A sum of squares for two coupled anharmonic coordinates

(a) A particle in two dimensions has H = −∇² + V with V = x⁴/2 + x²y²/4 + x² + y² (ħ²/2m = 1). E₀ is its lowest energy. Enclose E₀ between a sum of squares and a Gaussian.
(b) As in (a), with V = 2x⁴ + x²y²/4 + x² + y².
(c) As in (a), with V = 4x⁴ + x²y²/4 + x² + y².

Bounds are rounded outwards (lower ones down, upper ones up). Gaps and percentages come from the rounded numbers as printed.

(a) For any real vector field W, H = ΣAᵢ†Aᵢ + U with Aᵢ = ∂ᵢ + Wᵢ and U = V + div W − |W|². So E₀ ≥ min U.

W = (x, y) has div W = 2 and |W|² = x² + y², so
  U = x⁴/2 + x²y²/4 + 2
and E₀ ≥ 2.

W = (5x/4, y) has div W = 9/4 and |W|² = 25x²/16 + y², so
  U = x⁴/2 + x²y²/4 − 9x²/16 + 9/4
    = (1/2)(x² − 9/16)² + x²y²/4 + 1071/512
and E₀ ≥ 1071/512 > 2.091.

Upper bound. Let ψ² be Gaussian with variances (α, β) and mean 0, so that its kinetic energy is 1/(4α) + 1/(4β). Here ⟨V⟩ = 3α²/2 + αβ/4 + α + β. With α = 1/3 and β = 1/2, E₀ ≤ (3/4 + 1/2) + (1/6 + 1/24 + 1/3 + 1/2) = 55/24 < 2.292.

So 2.091 ≤ E₀ ≤ 2.292, a gap of 8.8% of the zero-point energy. Numerically (uncertified) E₀ ≈ 2.2842. On the same scale the lower bounds 2.000 and 2.091 miss it by 12% and 8.5%, and the upper by 0.34%.

(b) W = (x, y) has div W = 2 and |W|² = x² + y², so
  U = 2x⁴ + x²y²/4 + 2
and E₀ ≥ 2.

W = (3x/2, y) has div W = 5/2 and |W|² = 9x²/4 + y², so
  U = 2x⁴ + x²y²/4 − 5x²/4 + 5/2
    = 2(x² − 5/16)² + x²y²/4 + 295/128
and E₀ ≥ 295/128 > 2.304.

Upper bound. Here ⟨V⟩ = 6α² + αβ/4 + α + β. With α = 1/4 and β = 1/2, E₀ ≤ (1 + 1/2) + (3/8 + 1/32 + 1/4 + 1/2) = 85/32 < 2.657.

So 2.304 ≤ E₀ ≤ 2.657, a gap of 13% of the zero-point energy. Numerically (uncertified) E₀ ≈ 2.6387. On the same scale the lower bounds 2.000 and 2.304 miss it by 24% and 13%, and the upper by 0.69%.

(c) W = (x, y) has div W = 2 and |W|² = x² + y², so
  U = 4x⁴ + x²y²/4 + 2
and E₀ ≥ 2.

W = (5x/3, y) has div W = 8/3 and |W|² = 25x²/9 + y², so
  U = 4x⁴ + x²y²/4 − 16x²/9 + 8/3
    = 4(x² − 2/9)² + x²y²/4 + 200/81
and E₀ ≥ 200/81 > 2.469.

Upper bound. Here ⟨V⟩ = 12α² + αβ/4 + α + β. With α = 1/5 and β = 2/5, E₀ ≤ (5/4 + 5/8) + (12/25 + 1/50 + 1/5 + 2/5) = 119/40 = 2.975.

So 2.469 ≤ E₀ ≤ 2.975, a gap of 17% of the zero-point energy. Numerically (uncertified) E₀ ≈ 2.9291. On the same scale the lower bounds 2.000 and 2.469 miss it by 32% and 16%, and the upper by 1.6%.